Frustrating spins 1/2 on an 11-site fragment of the body-centred cubic lattice

All 11 sites have spin s = 1/2. H = Σ J Sᵢ·Sⱼ over 14 bonds:
J = 4 on 1–5, 2–6, 3–8, 4–8, 5–8, 6–8, 8–10, 8–11
J = −1 on 5–7, 6–9
J = x on 3–7, 4–9, 7–10, 9–11
As x rises from 0, bound the first point x* at which the ground state's total spin changes.

Bounds are rounded outwards (lower ones down, upper ones up), and the intercepts and slopes of the states' lines are rounded up. Percentages come from the printed bounds.

Write H = A + xB. For x ≤ 0, Lieb–Mattis applies to the sublattices {1,2,8} and {3…7,9,10,11}, of spins 3×1/2 = 3/2 and 8×1/2 = 4, so S = 5/2. Let E be the lowest energy with S = 5/2, and F that of the other 5 sectors. Certified diagonalization (<0.1 s) gives, at x = 0:
S | multiplets | energy ≥ | slope ⟨B⟩ ≤
1/2 | 132 | −12.567 | −1.491
3/2 | 165 | −12.789 | 0.001
5/2 | 110 | −12.933 | 0.921
7/2 | 44 | −9.966 | 0.949
9/2 | 10 | −6.603 | 0.958
11/2 | 1 | 7.499 | 1.001

Split B into solvable pieces, with S(…) summing spins:
  S₇·S(3,10) ≥ −(1/2)×(1 + 1) = −1; likewise S₉·S(4,11)
So B ≥ −2×1 = −2. By Weyl, F ≥ −12.789 − 2x while E's state at x = 0 gives E ≤ −12.932 + 0.921x, so x* ≥ 0.143/2.921 ≥ 0.0489.

E and F are concave, so they lie above their chords and below their states' lines ⟨A⟩ + x⟨B⟩. The spin holds while one of E's lines is under F's chords, and has changed once one of F's lines is under E's chords. A coarse scan first finds the spin changed at x = 0.5, so start there.
x = 0.5: E ≥ −12.477 with line −12.927 + 0.903x, and F ≥ −13.396 (S = 1/2) with line −12.51 − 1.769x.
  −12.932 + 0.921x minus F's chord is −0.143 at 0 and 0.9245 at 0.5, so x* ≥ 0.5×0.143/1.0675 ≥ 0.066.
  −12.51 − 1.769x minus E's chord is 0.423 at 0 and −0.9175 at 0.5, so x* ≤ 0.5×0.423/1.3405 ≤ 0.158.
x = 0.1: E ≥ −12.841 with line −12.932 + 0.918x, and F ≥ −12.791 (S = 3/2) with line −12.786 − 0.047x.
  [0, 0.1] is safe: at worst, at 0.1, −12.840 < −12.791.
  −12.932 + 0.918x minus F's chord is −0.0492 at 0.1 and 0.923 at 0.5, so x* ≥ 0.1 + 0.4×0.0492/0.9722 ≥ 0.120.
  −12.786 − 0.047x minus E's chord is 0.0503 at 0.1 and −0.3325 at 0.5, so x* ≤ 0.1 + 0.4×0.0503/0.3828 ≤ 0.153.
x = 0.17: E ≥ −12.777 with line −12.932 + 0.916x, and F ≥ −12.833 (S = 1/2) with line −12.555 − 1.626x.
  −12.932 + 0.916x minus F's chord is −0.0494 at 0.1 and 0.05672 at 0.17, so x* ≥ 0.1 + 0.07×0.0494/0.10612 ≥ 0.132.
  −12.555 − 1.626x minus E's chord is 0.1234 at 0.1 and −0.05442 at 0.17, so x* ≤ 0.1 + 0.07×0.1234/0.17782 ≤ 0.149.
x = 0.14: E ≥ −12.8041 with line −12.9323 + 0.9165x, and F ≥ −12.7932 (S = 3/2) with line −12.7839 − 0.066x.
  [0.1, 0.14] is safe: at worst, at 0.14, −12.803 < −12.794.
  −12.9323 + 0.9165x minus F's chord is −0.01079 at 0.14 and 0.056505 at 0.17, so x* ≥ 0.14 + 0.03×0.01079/0.067295 ≥ 0.1448.
  −12.555 − 1.626x minus E's chord is 0.02146 at 0.14 and −0.05442 at 0.17, so x* ≤ 0.14 + 0.03×0.02146/0.07588 ≤ 0.1485.
x = 0.15: E ≥ −12.7949 with line −12.9322 + 0.9162x, and F ≥ −12.7997 (S = 1/2) with line −12.5576 − 1.6133x.
  −12.9323 + 0.9165x minus F's chord is −0.01079 at 0.14 and 0.004875 at 0.15, so x* ≥ 0.14 + 0.01×0.01079/0.015665 ≥ 0.1468.
  −12.5576 − 1.6133x minus E's chord is 0.020638 at 0.14 and −0.004695 at 0.15, so x* ≤ 0.14 + 0.01×0.020638/0.025333 ≤ 0.1482.
x = 0.1475: E ≥ −12.7972 with line −12.9323 + 0.9163x, and F ≥ −12.7957 (S = 1/2) with line −12.5579 − 1.6116x.
  [0.14, 0.1475] is safe: at worst, at 0.1475, −12.797 < −12.796.
  −12.9323 + 0.9163x minus F's chord is −0.00144575 at 0.1475 and 0.004845 at 0.15, so x* ≥ 0.1475 + 0.0025×0.00144575/0.00629075 ≥ 0.1480.

So 0.1480 ≤ x* ≤ 0.1482. The width is 0.14% of the lower end, and Weyl's bound reached 33% of that end. To first order in x, S = 1/2 would cross at (−12.567 + 12.933)/(0.921 + 1.491) ≈ 0.152. Classical spins start to cant near 0.364. Further diagonalization finds a ground state with S = 1/2 at x = 0.149, 0.5, 1, 1.5, 2, 3, 5 and 10.